Onsager's bound for 45 line charges in an anisotropic harmonic trap

45 classical line charges (or point vortices) move in a plane: 25 of kind A (charge q = 1) and 20 of kind B (charge q = 8). A pair at distance r has the energy −qq′ ln r, and the trap gives each particle q(2x² + 3y²)/2. Enclose the lowest energy E₀.

Bounds are rounded outwards (lower ones down, upper ones up). Gaps come from the printed bounds, and shares of the gap are rounded so that they add up.

Onsager's idea is to smear each charge over a disc of radius a. By Newton's theorem that can only lower the repulsions, and it adds the self-energy q²(1/8 − ½ ln a). The result is a charged fluid, whose energy is convex in its density, so it can't lie below the fluid's equilibrium.

The fluid. A uniform ellipse with charge Q = 185 and semi-axes X, Y has the inner field 2Q(x/X, y/Y)/(X + Y). To cancel the trap it needs X(X + Y) = 185 and Y(X + Y) = 370/3. So (X + Y)² = 925/3, X = 10.5357 and Y = 7.0238. Its energy is Q²[3/8 − ½ ln((X + Y)/2)] = 34225[3/8 − ¼ ln(925/12)] = −24341.57.

Smearing also raises a particle's trap energy by (5/8)qa². The two costs are least at a² = (2/5)q, when the disc has the fluid's density, and then total q²(3/8 − ½ ln a). The table uses the unrounded a.
kind | a | cost each | cost in all
A | 0.6325 | 0.60407 | 15.10
B | 1.7889 | 5.38959 | 107.79
Subtracting 122.89 gives E₀ ≥ −24464.46.

The best of 300 numerical descents gives −24464.46 ≤ E₀ ≤ −24462.22. Smearing adds 130.5 to each of its second moments Σqx², which the table compares with the fluid's.
axis | fluid's edge | farthest particle | fluid's moment | crystal's | smeared crystal's
x | 10.54 | 10.05 | 5134 | 5005 | 5136
y | 7.02 | 6.61 | 2282 | 2150 | 2281

Overlapping discs account for 12.1% of the gap (uncertified, from unrounded values): 8 AA pairs within 1.26, the closest at 0.93 (0.7%); 52 AB pairs within 2.42, the closest at 2.16 (2.0%) and 30 BB pairs within 3.58, the closest at 3.17 (9.4%). The rest is the smeared crystal's energy above the fluid's. Relative to Σq² = 1305, the gap is 0.17%. Other shapes, each at its best size, do no better:
smearing | lower bound | gap
hollow rings | −24527.5 | 5.0%
Gaussian clouds | −24489.7 | 2.1%
discs of one radius, 1.68 | −24492.6 | 2.3%